Forces and potentials from energy bounds for ¹Ag, ³Bu and ¹Bu in Li₂H₂⁶⁺ (R × 2R rectangle, R = 1.25 bohr)

Two electrons move in the continuum around fixed nuclei: Li(1), H(1), Li(2) and H(2) go round a rectangle, whose side Li(1)–H(1) is R and whose side H(1)–Li(2) is 2R, where R = 1.25. In atomic units Ĥ = h₁ + h₂ + 1/r₁₂, with h = −∇²/2 − 3/r_Li(1) − 1/r_H(1) − 3/r_Li(2) − 1/r_H(2). Energies omit the nuclear repulsion, 2·3/1.25 + 2·3/2.5 + 1/2.795 + 9/2.795 ≈ 10.778. The point group is C2h, with Li(1) at (1.40, 0, 0), H(1) at (0.84, 1.12, 0), Li(2) at (−1.40, 0, 0) and H(2) at (−0.84, −1.12, 0). In each of the sectors ¹Ag (totally symmetric), ³Bu (transforming like x) and ¹Bu, the levels are E₀ ≤ E₁ ≤ …, with each multiplet counted once. What does an enclosure of E₀ prove about the exact state?

Bounds are rounded outwards (lower ones and ρ down, upper ones up), and the factor 2λ + 2c − s is rounded up. Relative widths come from the printed numbers.

Certified lower bounds on the levels of h include −6.818 (1ag), −6.785 (1bu), −4.070 (2ag) and −3.822 (2bu). Their sums bound the levels of Ĥ, as the repulsion is positive. Bazley's projection, 1/r₁₂ ≥ (Q r₁₂ Q)⁻¹ with Q spanned by the pairs of 27 orbitals, restores part of it:

sector | some low configurations without repulsion | Bazley's E₀ ≥ | Bazley's E₁ ≥
¹Ag | (1ag)² −13.636, (1bu)² −13.570, 1ag 2ag −10.888 | −13.236 | −12.090
³Bu | 1ag 1bu −13.603, 1bu 2ag −10.855, 1ag 2bu −10.640 | −13.235 | −10.309
¹Bu | 1ag 1bu −13.603, 1bu 2ag −10.855, 1ag 2bu −10.640 | −12.093 | −10.274

A normalized ψ of K correlated Gaussians has λ = ⟨Ĥ⟩ and r = (Ĥ − λ)ψ. Even with half its kinetic energy, h is certified to stay above −14. So with T the electrons' kinetic energy and any s > 0, Ĥ + c ≥ (T + s)/2 for c = 28 + s/2. Given ρ ≤ E₁ and μ ≥ ⟨r|(Ĥ + c)⁻¹|r⟩, the weighted Temple inequality bounds λ − E₀ by ε = μ(ρ + c)/(ρ − λ). Where Bazley's bound on E₀ is closer, ε is the distance to that. The part χ of ψ orthogonal to the exact state lies above ρ and has ⟨χ|Ĥ − E₀|χ⟩ ≤ ε, so ‖χ‖² ≤ b = ε/(ρ − λ) and ⟨χ|T|χ⟩ ≤ τ = 2ε + (2λ + 2c − s)b. By hydrogen's inequality ⟨χ|1/r|χ⟩ ≤ ‖χ‖‖∇χ‖, its 1/r₁₂ is at most √(bτ), and its Σ1/r over both electrons twice that. For an operator A ≥ 0, √⟨A⟩ obeys the triangle inequality, so the exact mean lies between the two values (√⟨ψ|A|ψ⟩ ± √⟨χ|A|χ⟩)², once the larger is divided by 1 − b. Each step is rounded outwards, with μ covering the rounding of λ, and each ± has one more unit in its last digit for the rounding of the root before it.

¹Ag has ρ = −12.09, s = 5 and c = 30.5. Some smaller bases give:

K | λ | μ | ε | b | τ | √(T in ψ) ± √τ | exact T
32 | −13.23157 | 0.000521 | 0.00443 | 0.00389 | 0.124 | 2.982 ± 0.354 | [6.9, 11.2]
64 | −13.231762 | 5.19×10⁻⁵ | 0.000837 | 0.000734 | 0.0234 | 2.982 ± 0.154 | [7.9, 9.9]
128 | −13.2317808 | 5.15×10⁻⁶ | 0.0000831 | 7.28×10⁻⁵ | 0.00232 | 2.9818 ± 0.0483 | [8.60, 9.19]

At K = 256 (98 s), λ = −13.2317824 and μ = 7.64×10⁻⁷. Rounding up, ε = 0.0000124, b = 0.0000124/1.1417824 = 1.09×10⁻⁵, τ = 2·0.0000124 + 29.54·1.09×10⁻⁵ = 0.000347 and √(bτ) = 6.16×10⁻⁵.

A | mean in ψ | its root ± √(bound in χ) | exact mean | relative width
T | 8.89105 | 2.9818 ± 0.0188 | [8.77, 9.01] | 2.7%
1/r₁₂ | 0.369030 | 0.60748 ± 0.00786 | [0.359, 0.379] | 5.4%
Σ1/r_Li(1) | 3.33594 | 1.8265 ± 0.0112 | [3.295, 3.378] | 2.5%
Σ1/r_H(1) | 1.23812 | 1.1127 ± 0.0112 | [1.213, 1.264] | 4.1%

³Bu has ρ = −10.309, s = 10 and c = 33. Some smaller bases give:

K | λ | μ | ε | b | τ | √(T in ψ) ± √τ | exact T
16 | −13.2298 | 0.00196 | 0.0052 | 0.00179 | 0.0633 | 2.984 ± 0.253 | [7.4, 10.5]
32 | −13.23068 | 0.000257 | 0.00200 | 0.000685 | 0.0243 | 2.984 ± 0.157 | [7.9, 9.9]
64 | −13.230785 | 3.15×10⁻⁵ | 0.000245 | 8.39×10⁻⁵ | 0.00297 | 2.9840 ± 0.0546 | [8.58, 9.24]

At K = 128 (29 s), λ = −13.2307969 and μ = 3.53×10⁻⁶. Rounding up, ε = 0.0000275, b = 0.0000275/2.9217969 = 9.42×10⁻⁶, τ = 2·0.0000275 + 29.54·9.42×10⁻⁶ = 0.000334 and √(bτ) = 5.61×10⁻⁵.

A | mean in ψ | its root ± √(bound in χ) | exact mean | relative width
T | 8.90416 | 2.9840 ± 0.0184 | [8.79, 9.02] | 2.6%
1/r₁₂ | 0.368091 | 0.60671 ± 0.00750 | [0.359, 0.378] | 5.2%
Σ1/r_Li(1) | 3.33789 | 1.8270 ± 0.0107 | [3.298, 3.378] | 2.4%
Σ1/r_H(1) | 1.23784 | 1.1126 ± 0.0107 | [1.214, 1.262] | 3.9%

¹Bu has ρ = −10.274, s = 10 and c = 33. Some smaller bases give:

K | λ | μ | ε | b | τ | √(T in ψ) ± √τ | exact T
32 | −11.9088 | 0.00131 | 0.0183 | 0.0112 | 0.398 | 2.671 ± 0.632 | [4.1, 11.1]
64 | −11.90949 | 0.000162 | 0.00226 | 0.00139 | 0.0493 | 2.671 ± 0.224 | [5.9, 8.4]
128 | −11.909563 | 1.90×10⁻⁵ | 0.000265 | 0.000163 | 0.00578 | 2.6709 ± 0.0762 | [6.73, 7.55]

At K = 256 (100 s), λ = −11.9095703 and μ = 2.91×10⁻⁶. Rounding up, ε = 0.0000405, b = 0.0000405/1.6355703 = 2.48×10⁻⁵, τ = 2·0.0000405 + 32.19·2.48×10⁻⁵ = 0.000880 and √(bτ) = 0.000148.

A | mean in ψ | its root ± √(bound in χ) | exact mean | relative width
T | 7.13372 | 2.6709 ± 0.0298 | [6.97, 7.30] | 4.6%
1/r₁₂ | 1.52968 | 1.2368 ± 0.0123 | [1.499, 1.561] | 4.1%
Σ1/r_Li(1) | 3.00683 | 1.7340 ± 0.0174 | [2.94, 3.07] | 4.3%
Σ1/r_H(1) | 1.26599 | 1.1252 ± 0.0174 | [1.227, 1.306] | 6.2%

The total energy E is E₀ ∈ [λ − ε, λ] plus the centres' own [10.7777, 10.7778]. The virial theorem gives the force on a uniform stretch, −R dE/dR = E + ⟨T⟩:

state | E | E + ⟨T⟩ | dE/dR | the frame tends to
¹Ag | [−2.4541, −2.4539] | [6.3159, 6.5561] | [−5.25, −5.05] | expand
³Bu | [−2.4532, −2.4529] | [6.3368, 6.5671] | [−5.26, −5.06] | expand
¹Bu | [−1.1320, −1.1317] | [5.8380, 6.1683] | [−4.94, −4.67] | expand

The exact means are ordered (with overlapping ones in braces) as follows.
T: ¹Bu < {¹Ag, ³Bu}
1/r₁₂: {¹Ag, ³Bu} < ¹Bu
Σ1/r_Li(1): ¹Bu < {¹Ag, ³Bu}
Σ1/r_H(1): {¹Ag, ³Bu, ¹Bu}